The band edge of a layered potential

A particle on the line has H = −d²/dx² + V (ħ²/2m = 1). V is periodic, and each period has layers of widths w = (1/2, 1/4, 1/4, 1) and heights h = (0, 16, 8, 2). Enclose the bottom E₀ of the spectrum.

Bounds are rounded outwards (lower ones down, upper ones up), the free gap is rounded down, and the rank-one test's sum is rounded up. Percentages come from the rounded numbers as printed.

The bottom belongs to a periodic function, and H ≥ V + W′ − W² for any W. The mean of V is μ = (4 + 2 + 2)/2 = 4, an upper bound. With W′ = μ − V, W passes the interfaces at 0, 2, −1, −2, 0 plus a constant, so centring it gives E₀ ≥ 4 − 2² = 0, no better than min V.

On one period −d²/dx² ≥ Δ(1 − |1⟩⟨1|), with Δ ≤ 4π²/(Σw)², the free gap, and |1⟩ the normalized constant. By Cauchy–Schwarz, H ≥ E if E < Δ and Σw/(h + Δ − E) ≤ Σw/Δ. Here π² > 19/2 = Δ, and E = 5/2 passes the rank-one test: 1/14 + 1/92 + 1/60 + 1/9 ≤ 0.21008 ≤ 4/19. So E₀ ≥ 5/2 = 2.5.

For an upper bound let g be periodic with mean zero and g″ = V − μ, so that ∫Vg = −∫g′². At depth t in each layer, the first-order correction is
  g = 11/32 − 3t/8 − 2t²: ∫g′² = 427/384, ∫g² = 733/30720
  g = −11/32 − 19t/8 + 6t²: ∫g′² = 97/256, ∫g² = 4157/61440
  g = −9/16 + 5t/8 + 2t²: ∫g′² = 259/768, ∫g² = 3113/61440
  g = −9/32 + 13t/8 − t²: ∫g′² = 139/192, ∫g² = 1187/15360
In all ∫g′² = 245/96, ∫g² = 3371/15360 and ∫(V − μ)g² = 367/480. So 1 + (2/3)g gives E₀ ≤ 4 + (−245/108 + 367/1080)/(2 + 3371/34560) < 3.081.

So 2.500 ≤ E₀ ≤ 3.081, a gap of 62% of the depth below V's mean (0.935). Numerically (uncertified) E₀ ≈ 3.0649. On the same scale the lower bounds 0.000 and 2.500 miss it by 328% and 60%, and the upper bounds 4.000 and 3.081 by 100% and 1.7%.